Freezing one spin at a time: a lower bound for an acyclic C₁₂H₁₄ dianion in the Hubbard model

The neutral parent is C₁₂H₁₄, with the SMILES [CH2]C([CH2])=C(C=C)C=C(C=C)C=C. Its 12 carbons, numbered in that order, have one π orbital each, and the 11 bonds are 1–2–3, 4–5–6, 7–8–9–10, 11–12, 2–4, 4–7 and 8–11. The Hamiltonian is H = −t Σ hᵢⱼ + U Σ nᵢ↑nᵢ↓, where hᵢⱼ = Σσ (c†ᵢσ cⱼσ + h.c.) hops along a bond. Here t = 1 and U = 3, so energies are in units of t.

We bound E₀, the lowest energy of this finite lattice model with 14 π electrons, from below using only 12×12 matrices.

Bounds are rounded outwards (lower ones down, upper ones up), unless marked “about”. Gaps and percentages come from the printed numbers.

The Hückel levels are ±2.187, ±1.813, ±1.203, ±1, ±0.695 and 0 (twice), so 14 free electrons close a shell below a gap of 0.695. Minimizing the one-body part and the interaction separately gives about −7.80. From above, the best determinant found, which breaks spin symmetry with |n↑ − n↓| up to 0.78, gives −1.777 and a Lanczos vector of spin 0 over 627,264 determinants gives E₀ ≤ −3.165, a correlation energy of 1.388.

Every multiplet has a state with seven electrons of each spin. Write H = H↑ + H↓, where H↑ has the up spins' one-body terms and half of the interaction. The down electrons don't move in H↑ (a Falicov–Kimball model), so its minimum is found by freezing them on seven atoms, raising those by 1.5, and filling the lowest seven levels. H↓ has the same minimum. There are 792 patterns, in 356 symmetry classes, and all were bounded in interval arithmetic in 0.03 s. These are the lowest eight and the highest two. A bond is cut if just one of its ends holds a frozen electron.

frozen on | equivalent patterns | bonds cut | moving electrons there | energy ≥
{2, 4, 5, 7, 8, 9, 11} | 1 | 5 | 2.67 | −2.2326
{2, 5, 7, 8, 9, 10, 11} | 2 | 7 | 2.76 | −2.1633
{2, 5, 6, 7, 8, 9, 11} | 1 | 7 | 2.76 | −2.1548
{2, 4, 5, 7, 9, 10, 11} | 2 | 7 | 2.77 | −2.1481
{2, 4, 5, 6, 7, 9, 11} | 1 | 7 | 2.78 | −2.1461
{2, 4, 5, 7, 8, 10, 11} | 2 | 6 | 2.74 | −2.1121
{2, 4, 6, 7, 8, 9, 11} | 1 | 6 | 2.75 | −2.1038
{2, 5, 8, 9, 10, 11, 12} | 1 | 6 | 2.76 | −2.0759
{1, 3, 5, 6, 9, 10, 12} | 2 | 5 | 2.92 | −1.1193
{1, 3, 6, 9, 10, 11, 12} | 1 | 5 | 2.93 | −1.1140

With {2, 4, 5, 7, 8, 9, 11} frozen, the filled levels are −1.072, −0.811, −0.593, −0.500, 0, 0.047 and 0.697, and the next is 1.803. Before rounding, the filled levels add up to the table's first energy, so E₀ ≥ 2×(−2.2326) = −4.4652. That closes 72% of the distance from −7.80 to the upper bound and leaves 94% of the correlation energy.

Nothing yet makes the frozen and the moving electrons share one density, as the two spins do at Sᶻ = 0 in any multiplet. Adding Σ wᵢ(nᵢ↑ − nᵢ↓) to H↑ and subtracting it from H↓ leaves H unchanged, and keeps the halves mirror images. A moving electron now pays wᵢ and a frozen one −wᵢ. The table gives mean densities per spin and atom for the pattern above, each rounded on its own, and tuned values of w, with w₁ = 0.

equivalent atoms | frozen | moving | trial state | w
1, 3 | 0 | 0.89 | 0.69 | 0
2 | 1 | 0.32 | 0.61 | −0.22
4 | 1 | 0.56 | 0.58 | −0.17
5 | 1 | 0.30 | 0.53 | −0.18
6 | 0 | 0.85 | 0.54 | −0.08
7 | 1 | 0.35 | 0.56 | −0.15
8 | 1 | 0.55 | 0.60 | −0.16
9, 11 | 1 | 0.30 | 0.54 | −0.18
10, 12 | 0 | 0.85 | 0.56 | −0.09

lowest patterns now | bonds cut | filled levels' sum ≥ | Σw over the pattern | energy ≥
{1, 2, 3, 4, 8, 9, 10} | 4 | −2.5829 | −0.82 | −1.7629
{1, 2, 3, 5, 8, 9, 10} | 5 | −2.5919 | −0.83 | −1.7619
{1, 2, 4, 5, 6, 8, 10} | 6 | −2.6568 | −0.9 | −1.7568
{1, 4, 5, 6, 8, 9, 11} | 6 | −2.7026 | −0.95 | −1.7526
{1, 2, 4, 6, 8, 9, 11} | 7 | −2.7421 | −0.99 | −1.7521
{1, 2, 3, 4, 8, 9, 11} | 5 | −2.6618 | −0.91 | −1.7518

So E₀ ≥ 2×(−1.7629) = −3.5258, and the gap shrinks by 72%, to 26% of the correlation energy. For other U and electron numbers N the same steps give:

U | N | a lowest pattern at w = 0 | bonds cut | E₀ ≥ | with tuned w | E₀ ≤ (determinant)
−4 | 14 | {1, 3, 4, 6, 8, 10, 12} | 11 | −35.344 | −34.820 | −33.104
0.5 | 14 | {2, 4, 5, 7, 8, 9, 11} | 5 | −12.012 | −11.781 | −11.706
2 | 14 | {2, 4, 5, 7, 8, 9, 11} | 5 | −7.253 | −6.467 | −5.475
4 | 14 | {2, 4, 5, 7, 8, 9, 11} | 5 | −1.885 | −0.843 | 1.321
8 | 14 | {2, 4, 5, 7, 8, 9, 11} | 5 | 7.365 | 8.578 | 11.247
16 | 14 | {2, 4, 5, 7, 8, 9, 11} | 5 | 24.203 | 25.214 | 27.882
3 | 12 | {1, 3, 5, 7, 9, 11} | 10 | −8.260 | −8.260 | −6.436
3 | 16 | {2, 4, 5, 6, 8, 9, 10, 11} | 5 | 1.204 | 1.955 | 3.428